A sum of squares for spinless fermions on a wheel with five spokes

The c are fermion operators, and n = c†c. There are N particles. Enclose the lowest eigenvalue E₀ of
  H = 4n₁n₂ + 4n₁n₅ + 4n₁n₆ + 4n₂n₃ + 4n₂n₆ + 4n₃n₄ + 4n₃n₆ + 4n₄n₅ + 4n₄n₆ + 4n₅n₆ − (3c†₁c₂ + 3c†₁c₅ − 2c†₁c₆ + 3c†₂c₃ − 2c†₂c₆ + 3c†₃c₄ − 2c†₃c₆ + 3c†₄c₅ − 2c†₄c₆ − 2c†₅c₆ + h.c.); N = 2

Bounds are rounded outwards (lower ones down, upper ones up). Unless stated otherwise, percentages come from the rounded numbers as printed.

The aim is to write the energy as a constant plus squares A†A, whose means cannot be negative. H is unchanged by complex conjugation and the site permutations (1 2 3 4 5) and (1 2)(3 5). Average the ground state over the group that these generate, and write ≃ between operators that then have equal means. Then H ≃ −30c†₁c₂ + 20c†₁c₆ + 20n₁n₂ + 20n₁n₆. Take
  A₁ = 2c₁ − 2c₃ + 3c₄ − 3c₅
    A₁†A₁ = 4n₁ + 4n₃ + 9n₄ + 9n₅ − (4c†₁c₃ − 6c†₁c₄ + 6c†₁c₅ + 6c†₃c₄ − 6c†₃c₅ + 9c†₄c₅ + h.c.) ≃ 26n₁ − 42c†₁c₂ + 16c†₁c₃
  A₂ = 3c†₁ + 2c†₂ + 3c†₃ + 3c†₄ + 3c†₅ − 4c†₆ + 2n₁c†₆ + 2n₂c†₆ − n₆c†₁
    A₂†A₂ = 56 − 21n₁ − 16n₂ − 9n₃ − 9n₄ − 9n₅ − 21n₆ + 8n₁n₂ + 17n₁n₆ + 12n₂n₆ − 8n₁n₂n₆ − (6c†₁c₂ + 9c†₁c₃ + 9c†₁c₄ + 9c†₁c₅ − 4c†₁c₆ + 6c†₂c₃ + 6c†₂c₄ + 6c†₂c₅ − 4c†₂c₆ + 9c†₃c₄ + 9c†₃c₅ − 12c†₃c₆ + 9c†₄c₅ − 12c†₄c₆ − 12c†₅c₆ + 4n₁c†₂c₆ + 6n₁c†₃c₆ + 6n₁c†₄c₆ + 6n₁c†₅c₆ + 4n₂c†₁c₆ + 6n₂c†₃c₆ + 6n₂c†₄c₆ + 6n₂c†₅c₆ − 2n₆c†₁c₂ − 3n₆c†₁c₃ − 3n₆c†₁c₄ − 3n₆c†₁c₅ + h.c.) ≃ 56 − 64n₁ − 21n₆ − 78c†₁c₂ − 78c†₁c₃ + 88c†₁c₆ + 8n₁n₂ + 29n₁n₆ − 40n₁c†₂c₆ − 48n₁c†₃c₆ + 10n₆c†₁c₂ + 12n₆c†₁c₃ − 8n₁n₂n₆
  A₃ = 8n₆ − c†₂c₆ + 3c†₆c₁ + c†₆c₂ + 5c†₆c₃ − 16n₂n₃ + 6n₄n₅ + 8n₅n₆
    A₃†A₃ = 9n₁ + n₂ + 25n₃ + 65n₆ − 9n₁n₆ + 256n₂n₃ − 2n₂n₆ − 25n₃n₆ + 36n₄n₅ + 192n₅n₆ − 256n₂n₃n₆ + 192n₄n₅n₆ − 192n₂n₃n₄n₅ − 256n₂n₃n₅n₆ + (3c†₁c₂ + 15c†₁c₃ + 24c†₁c₆ + 5c†₂c₃ + 8c†₂c₆ + 40c†₃c₆ + 16n₃c†₂c₆ + 24n₅c†₁c₆ + 8n₅c†₂c₆ + 40n₅c†₃c₆ − 3n₆c†₁c₂ − 15n₆c†₁c₃ − 5n₆c†₂c₃ − 48n₂n₃c†₁c₆ + 18n₄n₅c†₁c₆ + 30n₄n₅c†₃c₆ + h.c.) ≃ 35n₁ + 65n₆ + 16c†₁c₂ + 30c†₁c₃ + 144c†₁c₆ + 292n₁n₂ + 156n₁n₆ + 80n₁c†₂c₆ + 96n₁c†₃c₆ − 16n₆c†₁c₂ − 30n₆c†₁c₃ − 64n₁n₂n₆ − 192n₁n₂n₃n₄ − 256n₁n₂n₄n₆
  (Σn − 2) ≃ −2 + 5n₁ + n₆, whose mean is 0
Let W = 8A₁†A₁ + 2A₂†A₂ + A₃†A₃ − 23(Σn − 2), and compare it with the energy term by term:
operator | coefficient in W | in 16H
c†₁c₂ | 8·(−42) + 2·(−78) + 16 = −476 | −480
c†₁c₆ | 2·88 + 144 = 320 | 320
n₁n₂ | 2·8 + 292 = 308 | 320
n₁n₆ | 2·29 + 156 = 214 | 320
n₁ | 8·26 + 2·(−64) + 35 − 23·5 = 0 | 0
c†₁c₃ | 8·16 + 2·(−78) + 30 = 2 | 0
n₆ | 2·(−21) + 65 − 23 = 0 | 0
n₁c†₂c₆ | 2·(−40) + 80 = 0 | 0
n₆c†₁c₂ | 2·10 − 16 = 4 | 0
n₆c†₁c₃ | 2·12 − 30 = −6 | 0
n₁c†₃c₆ | 2·(−48) + 96 = 0 | 0
n₁n₂n₆ | 2·(−8) − 64 = −80 | 0
n₁n₂n₃n₄ | −192 | 0
n₁n₂n₄n₆ | −256 | 0
1 | 2·56 − 23·(−2) = 158 | 0
So 16H ≃ W − 158 − 4c†₁c₂ − 2c†₁c₃ + 12n₁n₂ + 106n₁n₆ − 4n₆c†₁c₂ + 6n₆c†₁c₃ + 80n₁n₂n₆ + 192n₁n₂n₃n₄ + 256n₁n₂n₄n₆. As ⟨W⟩ ≥ 0 and products of n's have means in [0, 1] and the other terms in [−½, ½], E₀ ≥ (−158 − 2 − 1 − 2 − 3)/16 = −83/8 = −10.375.

For an upper bound, fill the orthogonal orbitals (−3, 0, 3, 2, −2, 0) and (1, 1, 1, 1, 1, −1). Then γᵢⱼ = ⟨c†ᵢcⱼ⟩ is the sum of vᵢvⱼ/|v|² over the orbitals v, so γ₁₁ = γ₃₃ = 20/39, γ₂₂ = γ₆₆ = γ₁₂ = γ₂₃ = 1/6, γ₄₄ = γ₅₅ = 25/78, γ₁₅ = γ₃₄ = 31/78, γ₁₆ = γ₂₆ = γ₃₆ = γ₄₆ = γ₅₆ = −1/6, γ₄₅ = 1/78. By Wick's theorem, ⟨nᵢnⱼ⟩ = γᵢᵢγⱼⱼ − γᵢⱼ², so ⟨n₁n₂⟩ = ⟨n₁n₆⟩ = ⟨n₂n₃⟩ = ⟨n₃n₆⟩ = 3/52, ⟨n₁n₅⟩ = ⟨n₃n₄⟩ = 1/156, ⟨n₂n₆⟩ = 0, ⟨n₄n₅⟩ = 4/39, ⟨n₄n₆⟩ = ⟨n₅n₆⟩ = 1/39. This gives −12·(1/6) − 12·(31/78) + 20·(−1/6) − 6·(1/78) = −397/39 from the hopping and 16·(3/52) + 8·(1/156) + 4·(4/39) + 8·(1/39) = 62/39 from the interaction. So ⟨H⟩ = −335/39 ≤ −8.5897.

Hence −10.375 ≤ E₀ ≤ −8.5897, a gap of 18% of the energy that the trial state gains by hopping (10.179). Numerically (uncertified) E₀ ≈ −8.7945, so the lower bound has 89% of the slack. Of the unrounded lower bound's slack in the ground state, in shares rounded to add up, the squares in turn hold 6%, 12%, 41%, and the leftover terms 41%.